# Second-order perturbation theory made rigorous with dressed annihilators: four empty orbitals and two lone pairs of Be₂ at 3.65 Å

Be₂, with its nuclei 3.65 Å apart along z. We keep 4 electrons in 6 localized RHF/cc-pVTZ orbitals, and freeze the other 4. Filled in the mean field: 1 = s(Be1), 2 = s(Be2). Empty: 3 = px(Be1), 4 = px(Be2), 5 = py(Be2), 6 = pz(Be2).

H = Σ h_pq E_pq + ½ Σ (pq|rs) (E_pq E_rs − δ_qr E_ps), where E_pq = a†_p↑ a_q↑ + a†_p↓ a_q↓. It is defined by these rounded integrals, in units of 10 millihartree, with h_pq = h_qp and (pq|rs) = (qp|rs) = (rs|pq). Any others are zero.
h11 = −94, h22 = −94, h33 = −79, h44 = −79, h55 = −79, h66 = −80, h12 = −3, h16 = 1, h26 = 6, h34 = −1
(11|11) = 34, (11|22) = 15, (11|33) = 34, (11|44) = 14, (11|55) = 14, (11|66) = 15, (22|22) = 34, (22|33) = 14, (22|44) = 34, (22|55) = 34, (22|66) = 34, (33|33) = 36, (33|44) = 14, (33|55) = 13, (33|66) = 15, (44|44) = 36, (44|55) = 33, (44|66) = 33, (55|55) = 36, (55|66) = 33, (66|66) = 37
(13|13) = 7, (16|16) = 1, (24|24) = 7, (25|25) = 7, (26|26) = 7, (45|45) = 2, (46|46) = 2, (56|56) = 2
(11|16) = 2, (11|26) = −3, (22|16) = −2, (33|16) = 3, (33|26) = −3, (44|16) = −2, (55|16) = −2, (66|16) = −2
(12|26) = −1, (13|24) = 1, (13|36) = 1

Proved bounds are rounded outwards, and the gaps between them come from the printed numbers. Means, estimates and other approximate numbers below are rounded one at a time, so a list of them can miss its exact total in the last digit, and one that shows as zero may just be small.

The aim is to bound the lowest energy E of 4 electrons from below. The plan, which follows Hastings, is to square operators that annihilate the ground state to first order in the repulsion. Write E12 for E_pq with p = 1 and q = 2, n1 = E11, T12 = E12 + E21, a1 = a_1↑ and |A|² = A†A.

## Normal order about the mean field

The mean-field determinant Φ = |220000⟩ has the energy −248, which is worked out below. Let i and j run over its filled orbitals and a and b over its empty ones, and count holes and excited electrons by x1 = 2 − n1, x2 = 2 − n2, x3 = n3, x4 = n4, x5 = n5 and x6 = n6. Then
H = −248 + F + V + V† + W,
where V = ½ Σ (ia|jb) E_ai E_bj excites two electrons:
V = 3.5 E31² + E31E42 + 0.5 E61² + 3.5 E42² + 3.5 E52² + 3.5 E62²
W is the rest of the repulsion, written with operators X_pq (p ≤ q) that give zero on Φ: the de-excitations E_ia, the T_ij and T_ab, and δn_p, which is n_p less its value in Φ. It is Σ (pq|rs) X_pq† X_rs, with a factor ½ on each term in which neither X is a de-excitation. That leaves a one-electron operator F. It is the Fock operator, measured from Φ,
30 x1 + 30 x2 + 10 x3 + 10 x4 + 10 x5 + 10 x6 − 3 T12 − T34
less the self-repulsion that W gives to a single hole or excited electron, which is ½ Σ_k (ik|kj) or ½ Σ_c (ac|cb), summed over the orbitals on its own side:
F = 13 x1 + 13 x2 − 8 x3 − 10 x4 − 10 x5 − 10.5 x6 − 3 T12 − T34

## A trial state

H is small enough to diagonalize numerically, so we use the ground state and its energy to choose a short trial state, allowing up to seven configurations and 26 determinants in all. For an upper bound, mix these configurations, where |220000⟩ means a†_1↑ a†_1↓ a†_2↑ a†_2↓ acting on the vacuum, and so on:
φ1 = |220000⟩
φ2 = |022000⟩
φ3 = |200020⟩
φ4 = |200200⟩
φ5 = |200002⟩
φ6 = |002020⟩
φ7 = |002200⟩
The determinant |220000⟩ has the energy −2·94 − 2·94 + 34 + 34 + 4·15 = −248. By the Slater–Condon rules, the lower triangle of ⟨φi|H + 248|φj⟩ is
φ1: 0
φ2: 7, 28
φ3: 7, 0, 28
φ4: 7, 0, 2, 28
φ5: 7, 0, 2, 2, 29
φ6: 0, 7, 7, 0, 0, 56
φ7: 0, 7, 0, 7, 0, 2, 60
Take ψ = 50 φ1 − 11 φ2 − 10 φ3 − 10 φ4 − 9 φ5 + 2 φ6 + 2 φ7. Then ⟨ψ|H + 248|ψ⟩ = −16239 and ⟨ψ|ψ⟩ = 2910, so E ≤ −248 − 16239/2910 ≤ −253.58.

For comparison, second-order perturbation theory lowers the energy by Σ (ia|jb)(2 (ia|jb) − (ib|ja))/(ε_a + ε_b − ε_i − ε_j). With the diagonal of the Fock matrix as ε, and one term for each set of orbitals, that is 49/80 + 4/80 + 1/80 + 49/80 + 49/80 + 49/80 ≈ 2.51. It is an estimate, and not a bound in either direction.

## Dropping the rest of the repulsion

W gives zero on Φ, so dropping it costs nothing at first order. But it has to be nonnegative, and the factor ½, or the rounding of the integrals, can spoil that. Here T12² has the coefficient 0, |E26|² has 7 and each of their cross terms −1, whose square is more than the product. Add a little of some |X|², and pay for that out of F, using |E_ia|² ≤ x_i + x_a, δn_p² ≤ 2 x_p, and T_pq² ≤ 2 x_p + 2 x_q for two filled or two empty orbitals. Where W has some to spare, it can give to F instead, because an integer q has q² ≥ ±q. We tune these amounts numerically for the best bound, together with the weights of the squares in the next section.

Since the δn add up to zero, δn6 can be eliminated, and an exact Cholesky factorization of the coefficients then shows that
W + 0.6 δn2² + 0.8 δn3² + 0.3 T12² + 0.9|E16|² + 0.2 T36² − 0.5 δn4² − 1.4 δn5² − 1.1 δn6² ≥ 0.
The terms after W are at most 1.5 x1 + 1.8 x2 + 2 x3 − 0.5 x4 − 1.4 x5 + 0.2 x6, which comes out of F.

## Dressing the annihilators

To first order the ground state is (1 − ½ Σ t_iajb E_ai E_bj) Φ, for some amplitudes t. To that order it is annihilated by a_a + θ_a and by a_i† + θ_i, where
θ_a = Σ t_iajb a_i E_bj (summed over i, j, b) and θ_i = −Σ t_iajb a_a† E_bj (summed over a, j, b).
Square each of these with a weight w_p, and add its partner w_p |θ_p†|², and the same for spin down. The squares contain w_p x_p, which comes out of F. Their cross terms add up to exactly V + V† if
t_iajb = (ia|jb)/(w_i + w_a + w_j + w_b).
What remains is the anticommutator w_p (θ†θ + θθ†), in which the partner has cancelled the terms with six fermion operators. To bound it, expand θ = Σ c_m m, where each m is a different product of three operators that create holes or excited electrons. Each m†m + mm† is at most 1. If m and m′ have no factor in common, m† anticommutes with m′. If they share one or two factors, their cross terms are at most ½ |c c′| or |c c′| times the number of holes and excited electrons in the spin orbitals that they don't share.

The constants add up to the second-order formula with w_a in place of ε_a and −w_i in place of ε_i, so the weights should be as large as F allows. Its coefficients of x, after paying for W, are (11.5, 11.2, −10, −9.5, −8.6, −10.7). There are as many holes as excited electrons, so a chemical potential can move any amount from one side to the other. Only the sums w_i + w_a matter, and the tightest limit is about w2 + w6 ≤ 0.5. It can be worth exceeding a limit, but then the leftover one-electron operator goes negative, and that is paid for below. To avoid that, some must also be kept back for the cross terms, and a term b T_pq between two filled or two empty orbitals needs the amounts kept back from them to have a product of about b² or more. We alternate between tuning and adjusting what is kept back for the cross terms, and stop after three adjustments. Tuning the weights numerically, together with the changes to W, gives
w1 = 0.4, w2 = 4.8, w3 = 4, w4 = 1, w5 = 3.3, w6 = 0.4
The second-order formula then gives 49/8.8 + 4/10.2 + 1/1.6 + 49/11.6 + 49/16.2 + 49/10.4 ≈ 18.55.
With Σ for the sum over the two spins, and rounding up,
θ1 = −(7/8.8) a3†E31 − (1/10.2) a3†E42 − (1/1.6) a6†E61
0.4 Σ (θ1†θ1 + θ1θ1†) ≤ 0.84 + 0.04 x1 + 0.04 x2 + 0.24 x3 + 0.04 x4 + 0.2 x6
θ2 = −(1/10.2) a4†E31 − (7/11.6) a4†E42 − (7/16.2) a5†E52 − (7/10.4) a6†E62
4.8 Σ (θ2†θ2 + θ2θ2†) ≤ 9.83 + 0.34 x1 + 0.29 x2 + 0.34 x3 + 3.49 x4 + 2.65 x5 + 3.35 x6
θ3 = (7/8.8) a1E31 + (1/10.2) a1E42
4 Σ (θ3†θ3 + θ3θ3†) ≤ 5.22 + 0.32 x1 + 0.36 x2 + 0.32 x3 + 0.36 x4
θ4 = (1/10.2) a2E31 + (7/11.6) a2E42
1 Σ (θ4†θ4 + θ4θ4†) ≤ 0.77 + 0.07 x1 + 0.06 x2 + 0.07 x3 + 0.06 x4
θ5 = (7/16.2) a2E52
3.3 Σ (θ5†θ5 + θ5θ5†) ≤ 1.24
θ6 = (1/1.6) a1E61 + (7/10.4) a2E62
0.4 Σ (θ6†θ6 + θ6θ6†) ≤ 0.68 + 0.17 x1 + 0.17 x2

Subtracting all this leaves the one-electron operator
10.16 x1 + 5.48 x2 − 14.97 x3 − 14.45 x4 − 14.55 x5 − 14.65 x6 − 3 T12 − T34
It is zero in Φ. Filling the lowest eigenvectors of its matrix, with their eigenvalues bounded in exact arithmetic, shows that it is never below −29.51. Hence
E ≥ −248 − 0.84 − 9.83 − 5.22 − 0.77 − 1.24 − 0.68 − 29.51 = −296.09

The lower bound is at most 42.51 below the upper bound. Evaluating each nonnegative part in ψ shows where that slack lies.

| part | slack |
| --- | --- |
| the squares of the dressed operators | 8.67 |
| their partners | 1.23 |
| the bounds on the anticommutators | 1.35 |
| the dropped W, and the bounds on the terms added to it | 3.98 |
| the leftover one-electron operator | 27.28 |

## Dressing the de-excitations too

The squares would vanish on the ground state, to first order, if their amplitudes were right. But moving the pair from 1 to 3 has t ≈ 0.80, against 0.22 in ψ, because its denominator is too small. The dropped W contains (ia|ia) |E_ia|², which repels the state in which both electrons have moved from i to a. So keep a part k |E_ia|² back from W, and dress it as well. Between the occupations (2, 0) and (0, 2) of i and a, |E_ia|² + t (E_ai² + E_ia²) + 2t² is at least the square 2 (t, 1)ᵀ(t, 1), and elsewhere it is nonnegative. That adds 2k to the denominator D = 2 w_i + 2 w_a of this one amplitude. If all of K = (ia|ia) could be kept, the gain would be K²/D − K²/(D + 2K).

| i → a | K | D | estimated gain |
| --- | --- | --- | --- |
| 1 → 3 | 7 | 8.8 | 3.42 |
| 1 → 6 | 1 | 1.6 | 0.35 |
| 2 → 4 | 7 | 11.6 | 2.31 |
| 2 → 5 | 7 | 16.2 | 1.40 |
| 2 → 6 | 7 | 10.4 | 2.70 |

But the more is kept, the more it costs to keep the rest of W nonnegative. In this step we consider only the de-excitations whose estimated gains are over 8% of the largest, and at most the first four of those. Try it for only the first four in the table, which are 1 → 3, 1 → 6, 2 → 4 and 2 → 5. Tuning everything again keeps little or nothing for 1 → 6, so leave that one out and tune once more. That gives k = 4.2 for 1 → 3, k = 4.9 for 2 → 4 and k = 6.9 for 2 → 5.

Since the δn add up to zero, δn6 can be eliminated, and an exact Cholesky factorization of the coefficients then shows that
W − 4.2|E13|² − 4.9|E24|² − 6.9|E25|² + 0.5 δn2² + 2 δn3² + 0.2 T12² + 0.7|E16|² + 0.5 T36² − 1.7 δn1² − 1.1 δn5² − 1.1 δn6² ≥ 0.
Apart from those kept back, the terms after W are at most −0.6 x1 + 1.4 x2 + 5 x3 − 1.1 x5 + 0.6 x6, which comes out of F.

The weights from the same tuning are
w1 = 0.1, w2 = 3.2, w3 = 0.1, w4 = 0.9, w5 = 4, w6 = 1
for which the second-order formula gives 49/8.8 + 4/4.3 + 1/2.2 + 49/18 + 49/28.2 + 49/8.4 ≈ 17.25.
With the new denominators in the θ,
0.1 Σ (θ1†θ1 + θ1θ1†) ≤ 0.19 + 0.02 x1 + 0.03 x2 + 0.06 x3 + 0.03 x4 + 0.04 x6
3.2 Σ (θ2†θ2 + θ2θ2†) ≤ 6.5 + 0.47 x1 + 0.29 x2 + 0.47 x3 + 1.64 x4 + 0.98 x5 + 1.7 x6
0.1 Σ (θ3†θ3 + θ3θ3†) ≤ 0.15 + 0.02 x1 + 0.03 x2 + 0.02 x3 + 0.03 x4
0.9 Σ (θ4†θ4 + θ4θ4†) ≤ 0.47 + 0.14 x1 + 0.09 x2 + 0.14 x3 + 0.09 x4
4 Σ (θ5†θ5 + θ5θ5†) ≤ 0.5
1 Σ (θ6†θ6 + θ6θ6†) ≤ 1.81 + 0.38 x1 + 0.38 x2
4.2 (|E13|² + (7/8.8)(E31² + E13²)) ≥ −5.32
4.9 (|E24|² + (7/18)(E42² + E24²)) ≥ −1.49
6.9 (|E25|² + (7/28.2)(E52² + E25²)) ≥ −0.86

Subtracting all this leaves the one-electron operator
12.47 x1 + 7.58 x2 − 13.79 x3 − 12.69 x4 − 13.88 x5 − 13.84 x6 − 3 T12 − T34
It is zero in Φ. Filling the lowest eigenvectors of its matrix, with their eigenvalues bounded in exact arithmetic, shows that it is never below −16.46. Hence
E ≥ −248 − 0.19 − 6.5 − 0.15 − 0.47 − 0.5 − 1.81 − 5.32 − 1.49 − 0.86 − 16.46 = −281.75

The lower bound is at most 28.17 below the upper bound. Evaluating each nonnegative part in ψ shows where that slack lies.

| part | slack |
| --- | --- |
| the squares of the dressed operators | 5.01 |
| their partners | 0.51 |
| the bounds on the anticommutators | 1.05 |
| the dressed E13 | 2.98 |
| the dressed E24 | 0.47 |
| the dressed E25 | 0.12 |
| the dropped W, and the bounds on the terms added to it | 2.84 |
| the leftover one-electron operator | 15.18 |
| rounding of the total and of the rows above | 0.01 |

## Result

So −281.75 ≤ E ≤ −253.58 is proved for this Hamiltonian. The window is 28.17 wide (about 282 millihartree), against the 5.58 by which the upper bound lies below the mean-field determinant. Diagonalizing in floating point gives E ≈ −253.79, which isn't part of the proof.

# The same method for four empty orbitals and two lone pairs of Be₂ at 4.40 Å

Be₂, with its nuclei 4.40 Å apart along z. We keep 4 electrons in 6 localized RHF/cc-pVTZ orbitals, and freeze the other 4. Filled in the mean field: 1 = s(Be1), 2 = s(Be2). Empty: 3 = px(Be1), 4 = px(Be2), 5 = py(Be2), 6 = pz(Be2).

H = Σ h_pq E_pq + ½ Σ (pq|rs) (E_pq E_rs − δ_qr E_ps), where E_pq = a†_p↑ a_q↑ + a†_p↓ a_q↓. It is defined by these rounded integrals, in units of 10 millihartree, with h_pq = h_qp and (pq|rs) = (qp|rs) = (rs|pq). Any others are zero.
h11 = −89, h22 = −89, h33 = −75, h44 = −75, h55 = −75, h66 = −76, h12 = −1, h26 = 4
(11|11) = 34, (11|22) = 12, (11|33) = 34, (11|44) = 12, (11|55) = 12, (11|66) = 13, (22|22) = 34, (22|33) = 12, (22|44) = 34, (22|55) = 34, (22|66) = 34, (33|33) = 36, (33|44) = 11, (33|55) = 11, (33|66) = 12, (44|44) = 36, (44|55) = 33, (44|66) = 33, (55|55) = 36, (55|66) = 33, (66|66) = 37
(13|13) = 7, (24|24) = 7, (25|25) = 7, (26|26) = 7, (45|45) = 2, (46|46) = 2, (56|56) = 2
(11|16) = 1, (11|26) = −2, (22|16) = −1, (33|16) = 2, (33|26) = −2, (44|16) = −1, (55|16) = −1, (66|16) = −1
(13|36) = 1

The aim is to bound the lowest energy E of 4 electrons from below.

## Normal order about the mean field

The mean-field determinant Φ = |220000⟩ has the energy −240, which is worked out below. Let i and j run over its filled orbitals and a and b over its empty ones, and count holes and excited electrons by x1 = 2 − n1, x2 = 2 − n2, x3 = n3, x4 = n4, x5 = n5 and x6 = n6. Then
H = −240 + F + V + V† + W,
where V = ½ Σ (ia|jb) E_ai E_bj excites two electrons:
V = 3.5 E31² + 3.5 E42² + 3.5 E52² + 3.5 E62²
W is the rest of the repulsion, written with operators X_pq (p ≤ q) that give zero on Φ: the de-excitations E_ia, the T_ij and T_ab, and δn_p, which is n_p less its value in Φ. That leaves a one-electron operator F. It is the Fock operator, measured from Φ,
31 x1 + 31 x2 + 10 x3 + 10 x4 + 10 x5 + 11 x6 − T12 − T16
less the self-repulsion that W gives to a single hole or excited electron, which is ½ Σ_k (ik|kj) or ½ Σ_c (ac|cb), summed over the orbitals on its own side:
F = 14 x1 + 14 x2 − 8 x3 − 10 x4 − 10 x5 − 9.5 x6 − T12 − T16

## A trial state

H is small enough to diagonalize numerically, so we use the ground state and its energy to choose a short trial state, allowing up to seven configurations and 26 determinants in all. For an upper bound, mix these configurations, where |↑2000↓⟩ means a†_1↑ a†_2↑ a†_2↓ a†_6↓ acting on the vacuum, and so on:
φ1 = |220000⟩
φ2 = |200200⟩ + |200020⟩
φ3 = |022000⟩
φ4 = |200002⟩
φ5 = |002200⟩ + |002020⟩
φ6 = |002002⟩
φ7 = |↑2000↓⟩ − |↓2000↑⟩
The determinant |220000⟩ has the energy −2·89 − 2·89 + 34 + 34 + 4·12 = −240. By the Slater–Condon rules, the lower triangle of ⟨φi|H + 240|φj⟩ is
φ1: 0
φ2: 14, 64
φ3: 7, 0, 30
φ4: 7, 4, 0, 33
φ5: 0, 14, 14, 0, 116
φ6: 0, 0, 7, 7, 4, 59
φ7: −2, 0, 2, 0, 0, 0, 58
Take ψ = 50 φ1 − 9 φ2 − 11 φ3 − 9 φ4 + 2 φ5 + 2 φ6 + 2 φ7. Then ⟨ψ|H + 240|ψ⟩ = −15669 and ⟨ψ|ψ⟩ = 2884, so E ≤ −240 − 15669/2884 ≤ −245.43.

For comparison, second-order perturbation theory lowers the energy by Σ (ia|jb)(2 (ia|jb) − (ib|ja))/(ε_a + ε_b − ε_i − ε_j). With the diagonal of the Fock matrix as ε, and one term for each set of orbitals, that is 49/82 + 49/82 + 49/82 + 49/84 ≈ 2.38.

## Dropping the rest of the repulsion

W gives zero on Φ, so dropping it costs nothing at first order. But it has to be nonnegative, and the factor ½, or the rounding of the integrals, can spoil that. Here δn3² has the coefficient 18, |E16|² has 0 and each of their cross terms 2, whose square is more than the product. Add a little of some |X|², and pay for that out of F, using |E_ia|² ≤ x_i + x_a, δn_p² ≤ 2 x_p, and T_pq² ≤ 2 x_p + 2 x_q for two filled or two empty orbitals. Where W has some to spare, it can give to F instead, because an integer q has q² ≥ ±q.

Since the δn add up to zero, δn6 can be eliminated, and an exact Cholesky factorization of the coefficients then shows that
W + 0.9 δn2² + 0.6 δn3² + 1.2|E16|² + 0.2 T36² − 1.4 δn4² − 1.4 δn5² − 1.9 δn6² ≥ 0.
The terms after W are at most 1.2 x1 + 1.8 x2 + 1.6 x3 − 1.4 x4 − 1.4 x5 − 0.3 x6, which comes out of F.

## Dressing the annihilators

The constants add up to the second-order formula with w_a in place of ε_a and −w_i in place of ε_i, so the weights should be as large as F allows. Its coefficients of x, after paying for W, are (12.8, 12.2, −9.6, −8.6, −8.6, −9.2). Only the sums w_i + w_a matter, and the tightest limit is about w2 + w3 ≤ 2.6. It can be worth exceeding a limit, but then the leftover one-electron operator goes negative, and that is paid for below. Tuning the weights numerically, together with the changes to W, gives
w1 = 0.3, w2 = 4.6, w3 = 4.1, w4 = 2.2, w5 = 2.2, w6 = 0.3
The second-order formula then gives 49/8.8 + 49/13.6 + 49/13.6 + 49/9.8 ≈ 17.77.
With Σ for the sum over the two spins, and rounding up,
θ1 = −(7/8.8) a3†E31
0.3 Σ (θ1†θ1 + θ1θ1†) ≤ 0.38
θ2 = −(7/13.6) a4†E42 − (7/13.6) a5†E52 − (7/9.8) a6†E62
4.6 Σ (θ2†θ2 + θ2θ2†) ≤ 9.57 + 2.91 x4 + 2.91 x5 + 3.39 x6
θ3 = (7/8.8) a1E31
4.1 Σ (θ3†θ3 + θ3θ3†) ≤ 5.19
θ4 = (7/13.6) a2E42
2.2 Σ (θ4†θ4 + θ4θ4†) ≤ 1.17
θ5 = (7/13.6) a2E52
2.2 Σ (θ5†θ5 + θ5θ5†) ≤ 1.17
θ6 = (7/9.8) a2E62
0.3 Σ (θ6†θ6 + θ6θ6†) ≤ 0.31

Subtracting all this leaves the one-electron operator
12.5 x1 + 7.6 x2 − 13.7 x3 − 13.71 x4 − 13.71 x5 − 12.89 x6 − T12 − T16
It is zero in Φ. Filling the lowest eigenvectors of its matrix, with their eigenvalues bounded in exact arithmetic, shows that it is never below −14.79. Hence
E ≥ −240 − 0.38 − 9.57 − 5.19 − 1.17 − 1.17 − 0.31 − 14.79 = −272.58

The lower bound is at most 27.15 below the upper bound.

| part | slack |
| --- | --- |
| the squares of the dressed operators | 8.10 |
| their partners | 1.16 |
| the bounds on the anticommutators | 0.77 |
| the dropped W, and the bounds on the terms added to it | 3.61 |
| the leftover one-electron operator | 13.51 |

## Dressing the de-excitations too

The squares would vanish on the ground state, to first order, if their amplitudes were right. But moving the pair from 1 to 3 has t ≈ 0.80, against 0.22 in ψ, because its denominator is too small. So keep a part k |E_ia|² back from W, and dress it as well.

| i → a | K | D | estimated gain |
| --- | --- | --- | --- |
| 1 → 3 | 7 | 8.8 | 3.42 |
| 2 → 4 | 7 | 13.6 | 1.83 |
| 2 → 5 | 7 | 13.6 | 1.83 |
| 2 → 6 | 7 | 9.8 | 2.94 |

Try it for 1 → 3, 2 → 4, 2 → 5 and 2 → 6. Tuning everything again gives k = 5.1 for 1 → 3, k = 6.9 for 2 → 4, k = 6.9 for 2 → 5 and k = 6.6 for 2 → 6.

Since the δn add up to zero, δn6 can be eliminated, and an exact Cholesky factorization of the coefficients then shows that
W − 5.1|E13|² − 6.9|E24|² − 6.9|E25|² − 6.6|E26|² + 0.9 δn2² + 0.6 δn3² + 1.3|E16|² + 0.6 T36² − 1.3 δn4² − 1.3 δn5² − 1.9 δn6² ≥ 0.
Apart from those kept back, the terms after W are at most 1.3 x1 + 1.8 x2 + 2.4 x3 − 1.3 x4 − 1.3 x5 + 0.6 x6, which comes out of F.

The weights from the same tuning are
w1 = 0.3, w2 = 0.5, w3 = 0.8, w4 = 2.4, w5 = 2.4, w6 = 0.3
for which the second-order formula gives 49/12.4 + 49/19.6 + 49/19.6 + 49/14.8 ≈ 12.26.
With the new denominators in the θ,
0.3 Σ (θ1†θ1 + θ1θ1†) ≤ 0.2
0.5 Σ (θ2†θ2 + θ2θ2†) ≤ 0.48 + 0.15 x4 + 0.15 x5 + 0.17 x6
0.8 Σ (θ3†θ3 + θ3θ3†) ≤ 0.51
2.4 Σ (θ4†θ4 + θ4θ4†) ≤ 0.62
2.4 Σ (θ5†θ5 + θ5θ5†) ≤ 0.62
0.3 Σ (θ6†θ6 + θ6θ6†) ≤ 0.14
5.1 (|E13|² + (7/12.4)(E31² + E13²)) ≥ −3.26
6.9 (|E24|² + (7/19.6)(E42² + E24²)) ≥ −1.77
6.9 (|E25|² + (7/19.6)(E52² + E25²)) ≥ −1.77
6.6 (|E26|² + (7/14.8)(E62² + E26²)) ≥ −2.96

Subtracting all this leaves the one-electron operator
12.4 x1 + 11.7 x2 − 11.2 x3 − 11.25 x4 − 11.25 x5 − 10.57 x6 − T12 − T16
It is zero in Φ. Filling the lowest eigenvectors of its matrix, with their eigenvalues bounded in exact arithmetic, shows that it is never below −1.12. Hence
E ≥ −240 − 0.2 − 0.48 − 0.51 − 0.62 − 0.62 − 0.14 − 3.26 − 1.77 − 1.77 − 2.96 − 1.12 = −253.45

The lower bound is at most 8.02 below the upper bound.

| part | slack |
| --- | --- |
| the squares of the dressed operators | 0.71 |
| their partners | 0.11 |
| the bounds on the anticommutators | 0.14 |
| the dressed E13 | 1.32 |
| the dressed E24 | 0.56 |
| the dressed E25 | 0.56 |
| the dressed E26 | 1.31 |
| the dropped W, and the bounds on the terms added to it | 2.08 |
| the leftover one-electron operator | 1.22 |
| rounding of the total and of the rows above | 0.01 |

## Result

So −253.45 ≤ E ≤ −245.43 is proved for this Hamiltonian. The window is 8.02 wide (about 80 millihartree), against the 5.43 by which the upper bound lies below the mean-field determinant. Diagonalizing in floating point gives E ≈ −245.46, which isn't part of the proof.